Bose–Hubbard model on the lattice of corner-sharing octahedra at fixed chemical potential: moment bootstrap

Each site of the infinite lattice of corner-sharing octahedra (the anion sites of a cubic perovskite) holds any number of bosons, n = b†b. A site has 8 neighbours.
H = −Σ_⟨ij⟩ (b_i†b_j + h.c.) + 6 Σ n_i(n_i − 1) + 2 Σ n_i.
Bound e, the lowest energy per site over all particle numbers.

Bounds and proved ranges are rounded outwards (lower ends down, upper ends up). Gaps come from the rounded bounds.

For a first lower bound, dropping (b_i − b_j)†(b_i − b_j) ≥ 0 from every bond leaves 6n(n − 1) − 6n on each site. For n = 0, 1, 2, … this convex function starts 0, −6, 0, 18, so e ≥ −6.

Trial states give the upper bounds −2.316 from a mean-field product with ⟨n⟩ = 0.73 and |⟨b⟩| = 0.80; −2.333 from a product of clusters of 4 sites.

The bootstrap works with the moments of a large periodic lattice's ground state, which stays a ground state when averaged over the space group, complex conjugation and the global phase. Let 1 be a neighbour of site 0, and average over the choices. Then
e = 2⟨n⟩ + 6⟨b†²b²⟩ − 8⟨b₀†b₁⟩.
Minimizing this under constraints that the ground state obeys gives a lower bound. For any operators O, the matrix ⟨O†O′⟩ is positive (positivity), and ⟨[H, O]⟩ = 0 (stationarity). As no O can lower the energy, the matrix G(O, O′) = ½⟨O†[H, O′] + O′†[H, O]⟩ is positive too (stability). For example,
G(b, b) = −2⟨n⟩ − 12⟨b†²b²⟩ + 8⟨b₀†b₁⟩
G(b†, b†) = 2 + 26⟨n⟩ + 12⟨b†²b²⟩ − 8⟨b₀†b₁⟩
G(n, n) = 8⟨b₀†b₁⟩
G(b², b²) = −16⟨b†²b²⟩ − 24⟨b†³b³⟩ + 16⟨b₀†²b₀b₁⟩
G(b†b², b†b²) = −14⟨b†²b²⟩ − 38⟨b†³b³⟩ − 12⟨b†⁴b⁴⟩ + 16⟨b₀†²b₀b₁⟩ + 8⟨b₀†³b₀²b₁⟩
G(b†², b†²) = 32 + 208⟨n⟩ + 160⟨b†²b²⟩ + 24⟨b†³b³⟩ − 32⟨b₀†b₁⟩ − 16⟨b₀†²b₀b₁⟩
G(b, b†b²) = −14⟨b†²b²⟩ − 12⟨b†³b³⟩ + 8⟨b₀†²b₀b₁⟩

The first rung is positivity for the operators 1, b₀², b₀³, and b, b† and n on site 0 and its 8 neighbours. Later rungs add stationarity and stability, which grow with the moments in use, and these groups of operators with their adjoints (not counting any that the first rung has):
hops (16 operators): b_i†b_j, n_j on bonds at site 0
cubics (82 operators): b_i, n_i b_i, n_i b_j, b_i†b_j² on the hops' bonds
pairs (33 operators): b_i², b_i b_j there
quartics (49 operators): b_i†²b_i², b_i†²b_i b_j, n_i n_j there
integers: ⟨O†(n₀ − m)(n₀ − m − 1)O′⟩ is positive, for m = 0…3 and O of degree 2 or less
Each dual certificate is checked in interval arithmetic. Its residual is controlled by a priori bounds ⟨b†ᵏbᵏ⟩ ≤ 1.5, 1.0, 1.1, 1.2, … for k = 1, 2, …, which follow from G(bᵏ, bᵏ) ≥ 0.

Each row keeps the earlier constraints. Where there was a choice, the first column shows the gap that each candidate would leave, and the best was taken. Gaps to −2.333 are relative to the size of the best trial state's hopping energy, which is 5.16.
gap if added | added | moments | largest matrix | e ≥ | gap | seconds (other candidates excluded)
– | first rung | 13 | 10 | −6.001 | 71% | 0.04
– | stationarity and stability | 23 | 10 | −6.001 | 71% | 0.05
hops 13%, cubics 8.7%, pairs 71%, quartics 64%, integers 71% | cubics | 110 | 50 | −2.783 | 8.7% | 0.2
hops 6.6%, pairs 7.9%, quartics 7.4%, integers 6.9% | hops | 177 | 50 | −2.674 | 6.6% | 0.3
pairs 6.0%, quartics 5.2%, integers 5.6% | quartics | 990 | 75 | −2.600 | 5.2% | 7
pairs 5.0%, integers 4.9% | integers | 990 | 75 | −2.588 | 4.9% | 7
– | pairs | 990 | 75 | −2.586 | 4.9% | 7
The last rung has 51 stationarity equations. Its gap is 9.5% without stability, 6.5% without hops, 5.6%* without quartics, 5.2% without cubics, 5.0% without integers and still 4.9% without pairs or without stationarity. An asterisk means that the solver stalled short of the optimum, and the entry is the best that was certified with those constraints or some of them.

Some optimal moments of the first and last rungs follow. They are uncertified, and quantities at an optimum use their unrounded values. Extremizing a moment on the last rung, with the energy held below the best trial state's, proves a range for it. A dash marks a first-rung moment that isn't in e, or a range that wasn't calculated.
moment | first rung | last rung | proved range
⟨n⟩ | 1.00 | 0.76 | 0.62 to 0.85
⟨b†²b²⟩ | 0.00 | 0.22 | 0.13 to 0.28
⟨b₀†b₁⟩ | 1.00 | 0.68 | 0.55 to 0.73
⟨n₀n₁⟩ | – | 0.529 | –
⟨b†³b³⟩ | – | 0.032 | –
At the last optimum, G(b, b†b²)² ≤ G(b, b) G(b†b², b†b²) reads 0.899² ≤ 1.26 × 1.34. The density is strictly between 0 and 1, which excludes a Mott insulator of integer filling. Maximizing e under the same constraints, with no trial state, gives e ≤ 0.001. In all, −2.586 ≤ e ≤ −2.333. Fitted to the last rung's moments, the operator A ≈ b₀ + 0.83n₀b₀ − 0.15 Σ_j b_j + 0.003n₀ Σ_j b_j − 0.054 Σ_j n_j b_j has ⟨A†A⟩ = 0.000020 before rounding, against 0.76 for its first term alone, so its square is a nearly tight constraint.

With stationarity, stability, cubics, hops and quartics added, at other chemical potentials:
coefficient of Σ n | e ≥ | trial state's e | ⟨n⟩
5 | −0.78 | −0.62 | 0.27 to 0.52
−1 | −5.30 | −4.95 | 0.88 to 1.13
−4 | −8.80 | −8.41 | 1.16 to 1.40